Casimir inequalities for the spin-½ Heisenberg ladder with alternating rungs

Each cell n ∈ ℤ has spins aₙ, bₙ, cₙ and dₙ of length ½ (ħ = 1), and

H = Σₙ [4 (aₙ·cₙ + bₙ·dₙ + cₙ·aₙ₊₁ + dₙ·bₙ₊₁) + 6 aₙ·bₙ + cₙ·dₙ].

Bound the ground-state energy per cell, e, in exact rationals by adding angular momenta.

Bounds and percentage ranges are rounded outwards (lower ends down, upper ends up). The gap and percentages come from the printed bounds.

Averaged over n, let x = ⟨aₙ·cₙ + bₙ·dₙ + cₙ·aₙ₊₁ + dₙ·bₙ₊₁⟩/4, y = ⟨aₙ·bₙ⟩ and z = ⟨cₙ·dₙ⟩, so that e = 16x + 6y + z. A block here is two groups of spins, with one coupling inside each and one between them. The pairs in a group of total length A add up to [A(A + 1) − Σs(s + 1)]/2, and groups of lengths A ≥ B have a scalar product in [−B(A + 1), AB]. A block's lowest level, averaged over its images under the lattice's symmetries, is a linear inequality on the means, and a linear program combines these.

Single bonds give x ≥ −3/4, y ≥ −3/4 and z ≥ −3/4, so e ≥ −12 − 9/2 − 3/4 = −69/4 = −17.25.

Blocks of three spins:
- c₁·(a₁ + a₂) ≥ −½×(1 + 1), so x ≥ −1/2 (the last optimum had −3/4).
- a₁·(b₁ + c₁) ≥ −½×(1 + 1), so x + y ≥ −1 (was −3/2).
- d₁·(b₁ + c₁) ≥ −½×(1 + 1), so x + z ≥ −1 (was −3/2).
Then e = 9x + 6(x + y) + (x + z) ≥ −9/2 − 6 − 1 = −23/2 = −11.5. An optimal point is x = −1/2, y = −1/2, z = −1/2.

Blocks of four spins:
- a₂·(c₁ + b₂ + c₂) ≥ −½×(3/2 + 1), so 2x + y ≥ −5/4 (was −3/2).
- c₁·(a₁ + d₁ + a₂) ≥ −½×(3/2 + 1), so 2x + z ≥ −5/4 (was −3/2).
Then e = 2x + 6(2x + y) + (2x + z) ≥ −1 − 15/2 − 5/4 = −39/4 = −9.75. An optimal point is x = −1/2, y = −1/4, z = −1/4. Such blocks of five or six gain nothing in x, y and z alone.

All two-group blocks of up to six among seven consecutive spins (ordered a₁, b₁, c₁, d₁, a₂, …), with 10 unknowns, stay at −39/4.

From above, take products of blocks in which two groups at full length are coupled to their least total spin. The projection theorem gives the moments, and a bond between blocks has their product. Periods of 1 and 2 cells were searched.
- Single spins, repeated every cell: point a₁, d₁ up and b₁, c₁ down. Then x = −1/4, y = −1/4 and z = −1/4, so e ≤ −23/4 = −5.75.
- Pairs, repeated every cell: couple a₁ with c₁ to a singlet, so that ⟨a₁·c₁⟩ = −3/4; likewise b₁ with d₁. Then x = (−2×3/4 + 2×0)/4 = −3/8, y = 0 and z = 0, so e ≤ −6.
- Up to five spins, repeated every cell: couple a₁ + d₁ (spin 1) with b₁ + c₁ (spin 1) to a singlet, so that, for example, ⟨a₁·b₁⟩ = −1/2. Then x = (−2×1/2 + 2×0)/4 = −1/4, y = −1/2 and z = −1/2, so e ≤ −15/2 = −7.5.

Numerically, weighted clusters of 13 spins certify e ≥ −8.985 (0.9 s for the best cluster tried), and a matrix-product state of bond dimension 32 certifies e ≤ −8.874 (0.8 s). The gap between the rational bounds −39/4 and −15/2 is 2.25, about 25% of |e| ≈ 8.874. By the numerical bounds, the rational lower bound's own error is 34 to 39% of that gap.

The matrix-product state has x = −0.3688, y = −0.4332 and z = −0.3744 (uncertified). Its excess over −39/4 is the sum of each inequality's slack times its multiplier:

inequality | slack | multiplier | product
x ≥ −1/2 | 0.1312 | 2 | 0.2624
2x + y ≥ −5/4 | 0.0792 | 6 | 0.4752
2x + z ≥ −5/4 | 0.1380 | 1 | 0.1380

These products, from the rounded means, add up to 0.8756.

With coupling J on the z bonds, e = 16x + 6y + Jz. The inequalities above give:

J | optimal x, y, z | e ≥
0 to 2 | −1/2, −1/4, −1/4 | −19/2 − (1/4)J
2 to 24 | −1/4, −3/4, −3/4 | −17/2 − (3/4)J